Choosing moments to bound the energy of an acyclic C₁₁H₁₃ anion in the Hubbard model

The neutral parent is C₁₁H₁₃, with the SMILES [CH2]C(=C)C=C(C=C)C(=C)C=C. Its 11 carbons, numbered in that order, have one π orbital each, and the 10 bonds are 1–2–3, 4–5–6–7, 8–9, 10–11, 2–4, 5–8 and 8–10. The Hamiltonian is H = −t Σ hᵢⱼ + U Σ nᵢ↑nᵢ↓, where hᵢⱼ = Σσ (c†ᵢσ cⱼσ + h.c.) hops along a bond. Here t = 1 and U = 1.5, so energies are in units of t.

E₀ is the lowest energy of this finite lattice model with 12 π electrons. Which of 10 families of constraints raise a lower bound on it most cheaply?

Bounds are rounded outwards (lower ones down, upper ones up), and in the table of candidates, shares between 1.5% and 2% are rounded down. Unless stated otherwise, gaps and percentages come from the printed numbers.

The Hückel levels are ±2.180, ±1.696, ±1.302, ±0.713, ±0.412 and 0, so 12 free electrons close a shell below a gap of 0.412, at a total of −12.61. With the interaction, the best determinant found, with Sᶻ = 1, gives E₀ ≤ −7.6256, and a Lanczos vector of spin 0 over 213,444 determinants gives E₀ ≤ −8.1007. Their difference, 0.4751, serves as the correlation energy.

A ground state makes the matrix ⟨A†B⟩ positive semidefinite for A, B in any list of operators, and has ⟨A†(Σnᵢ − 12)⟩ = 0, so the least ⟨H⟩ under these conditions is a lower bound. The first list has 1, cᵢσ, nᵢ, nᵢ↑nᵢ↓, cᵢ↑cᵢ↓, the spins Sᵢ and their adjoints. Averaging over spin rotations and the symmetry (1↔3) leaves 341 unknown moments, and the bound is −11.1052. No state has the optimal moments found. They make atom 2 empty, single and double with probabilities p₀ = 0.000, p₁ = 1.000 and p₂ = 0.000, for which Cauchy–Schwarz limits √(⟨h₁₂⟩² + ⟨h₂₃⟩² + ⟨h₂₄⟩²) to √(8p₁)(√p₀ + √p₂) = 0.00, yet they have √(1.276² + 1.276² + 0.848²) = 1.99.

At atom 2 the equations of motion are
  [c₂↑, H] = −c₁↑ − c₃↑ − c₄↑ + 1.5n₂↓c₂↑,
  [n₂↓c₂↑, H] = 1.5n₂↓c₂↑ − (n₂↓c₁↑ − S⁻₂c₁↓ + c†₁↓c₂↑c₂↓) − (n₂↓c₃↑ − S⁻₂c₃↓ + c†₃↓c₂↑c₂↓) − (n₂↓c₄↑ − S⁻₂c₄↓ + c†₄↓c₂↑c₂↓).
They suggest some of these 10 candidates, each taken together with adjoints, spin-rotated images and i ↔ j:
- Hubbard operators: nᵢ↓cᵢ↑ on the 11 atoms
- bond hops: c†ᵢσ cⱼσ′ on the 10 bonds
- spin-dressed electrons: Sᶻᵢcⱼ↑ + S⁻ᵢcⱼ↓ on the 10 bonds
- pair-dressed holes: c†ⱼ↓cᵢ↑cᵢ↓ on the 10 bonds
- spin-3/2 operators: S⁺ᵢcⱼ↓ on the 10 bonds
- spin twists: Sᵢ×Sⱼ on the 10 bonds
- distant spin dressings: Sᶻᵢcₖ↑ + S⁻ᵢcₖ↓ on the 12 pairs i, k two bonds apart
- distant charge dressings: nᵢcₖ↑ on the 12 pairs i, k two bonds apart
- two-site density matrices: ρ ⪰ 0 on the 10 bonds
- three-site density matrices: ρ ⪰ 0 on the 12 connected triples

Each round tries every candidate left. The table gives the share of the remaining gap that it closes, and in brackets the moments that it adds. Of those that close at least 2% and a third of the round's largest share, the best per added moment is kept. A row ends when its family is kept. We stop after six rounds. Figures for sets whose bounds aren't printed use unrounded values.

candidate | round 1 | round 2 | round 3 | round 4 | round 5 | round 6
Hubbard operators | 84% (137) | 74% (110)
bond hops | 76% (374) | 59% (356) | 13% (356) | 7% (324) | 2% (281) | 3% (238)
spin-dressed electrons | 0% (310) | 53% (283) | 58% (429)
pair-dressed holes | 60% (291) | 31% (273) | 14% (419) | 25% (637) | 23% (863) | 30% (746)
spin-3/2 operators | 0% (197) | 3% (179) | 0% (179) | 8% (104) | <0.1% (82) | 0% (82)
spin twists | 0% (37) | 8% (37) | 4% (37) | <0.1% (37) | 0.3% (37) | 0.3% (26)
distant spin dressings | 0% (392) | 5% (392) | 42% (516) | 42% (794)
distant charge dressings | 0.1% (387) | 1% (387) | 11% (511) | 1.9% (824) | 6% (1058) | 9% (995)
two-site density matrices | 45% (27)
three-site density matrices | 72% (781) | 49% (754) | 35% (722) | 30% (605) | 21% (563)

round | added | moments | largest block | seconds for the kept set | E₀ ≥ | gap/correlation energy
1 | two-site density matrices | 368 | 20 | 0.3 | −9.7598 | 349%
2 | Hubbard operators | 478 | 20 | 0.4 | −8.5368 | 92%
3 | spin-dressed electrons | 907 | 38 | 0.9 | −8.2837 | 39%
4 | distant spin dressings | 1701 | 59 | 4.5 | −8.2070 | 22%
5 | three-site density matrices | 2264 | 59 | 9.7 | −8.1843 | 18%
6 | pair-dressed holes | 3010 | 77 | 20 | −8.1594 | 12%

The spin-dressed electrons work together with the two-site density matrices: they raise the bound by under 0.001 in round 1, but by 0.883 in round 2. Once the Hubbard operators are in, the gain from bond hops falls from 0.971 to 0.055. Leaving one family out of the final set multiplies its gap by 1.00 (two-site density matrices), 3.0 (Hubbard operators), 2.6 (spin-dressed electrons), 1.70 (distant spin dressings), 1.40 (three-site density matrices) and 1.42 (pair-dressed holes).

Here are some uncertified moments of the optima found, beside the symmetry-averaged trial state's. Spin correlations are left out where the energy needn't fix them yet.

moment | round 1 | round 2 | round 6 | trial state
⟨n₁⟩ | 1.432 | 1.095 | 1.258 | 1.393
⟨n₂⟩ | 1.107 | 1.107 | 1.091 | 1.107
⟨n₄⟩ | 1.003 | 1.118 | 1.074 | 0.996
⟨n₅⟩ | 1.014 | 1.125 | 1.077 | 1.043
⟨n₆⟩ | 0.999 | 1.048 | 1.024 | 1.008
⟨n₁↑n₁↓⟩ | 0.444 | 0.142 | 0.308 | 0.428
⟨n₂↑n₂↓⟩ | 0.180 | 0.267 | 0.261 | 0.273
⟨n₄↑n₄↓⟩ | 0.053 | 0.190 | 0.215 | 0.187
⟨n₅↑n₅↓⟩ | 0.060 | 0.254 | 0.242 | 0.227
⟨n₆↑n₆↓⟩ | 0.093 | 0.207 | 0.199 | 0.190
⟨h₁₂⟩ | 1.155 | 1.194 | 1.179 | 1.204
⟨h₂₄⟩ | 1.107 | 0.926 | 0.912 | 0.865
⟨h₄₅⟩ | 1.186 | 1.203 | 1.295 | 1.427
⟨h₅₆⟩ | 1.183 | 0.968 | 0.895 | 0.839
⟨h₅₈⟩ | 0.877 | 0.848 | 0.856 | 0.771
⟨S₁·S₂⟩ | – | – | −0.173 | −0.165
⟨S₂·S₄⟩ | – | – | −0.101 | −0.091
⟨S₄·S₅⟩ | – | – | −0.227 | −0.276
⟨S₅·S₆⟩ | – | – | −0.107 | −0.091

The mean occupations per one-electron orbital, each rounded on its own, are:

level | round 1 | round 2 | round 6 | trial state
−2.180 | 1.988 | 1.999 | 1.980 | 1.977
−1.696 | 1.962 | 1.986 | 1.976 | 1.977
−1.302 | 1.970 | 1.961 | 1.960 | 1.960
−0.713 | 1.980 | 1.917 | 1.929 | 1.929
−0.412 | 1.971 | 1.880 | 1.908 | 1.906
0.000 | 2.000 | 1.237 | 1.551 | 1.912
0.412 | 0.048 | 0.727 | 0.500 | 0.141
0.713 | 0.026 | 0.202 | 0.076 | 0.079
1.302 | 0.022 | 0.039 | 0.049 | 0.049
1.696 | 0.019 | 0.036 | 0.046 | 0.045
2.180 | 0.013 | 0.016 | 0.025 | 0.024

With the multipliers checked in interval arithmetic, the families kept give −8.1594 ≤ E₀ ≤ −8.1007. For other values of U, here is the bracket with the first list and Hubbard operators, and the share of it that one more family closes.

U | 1 | 2 | 4 | 8 | 16
E₀ ≤ | −9.480 | −6.833 | −2.793 | 3.138 | 12.415
E₀ ≥ | −9.726 | −7.537 | −3.984 | 1.552 | 10.674
bond hops | 14% | 11% | 10% | 6% | 3%
spin-dressed electrons | 68% | 54% | 53% | 53% | 56%
pair-dressed holes | 16% | 9% | 7% | 5% | 3%
spin-3/2 operators | 0% | 0% | 0% | 0% | 0%
spin twists | 0% | 0% | 0% | 0% | 0%
distant spin dressings | 51% | 38% | 35% | 33% | 30%
distant charge dressings | 18% | 12% | 9% | 8% | 11%
two-site density matrices | 13% | 8% | 13% | 33% | 59%
three-site density matrices | 43% | 40% | 49% | 63% | 78%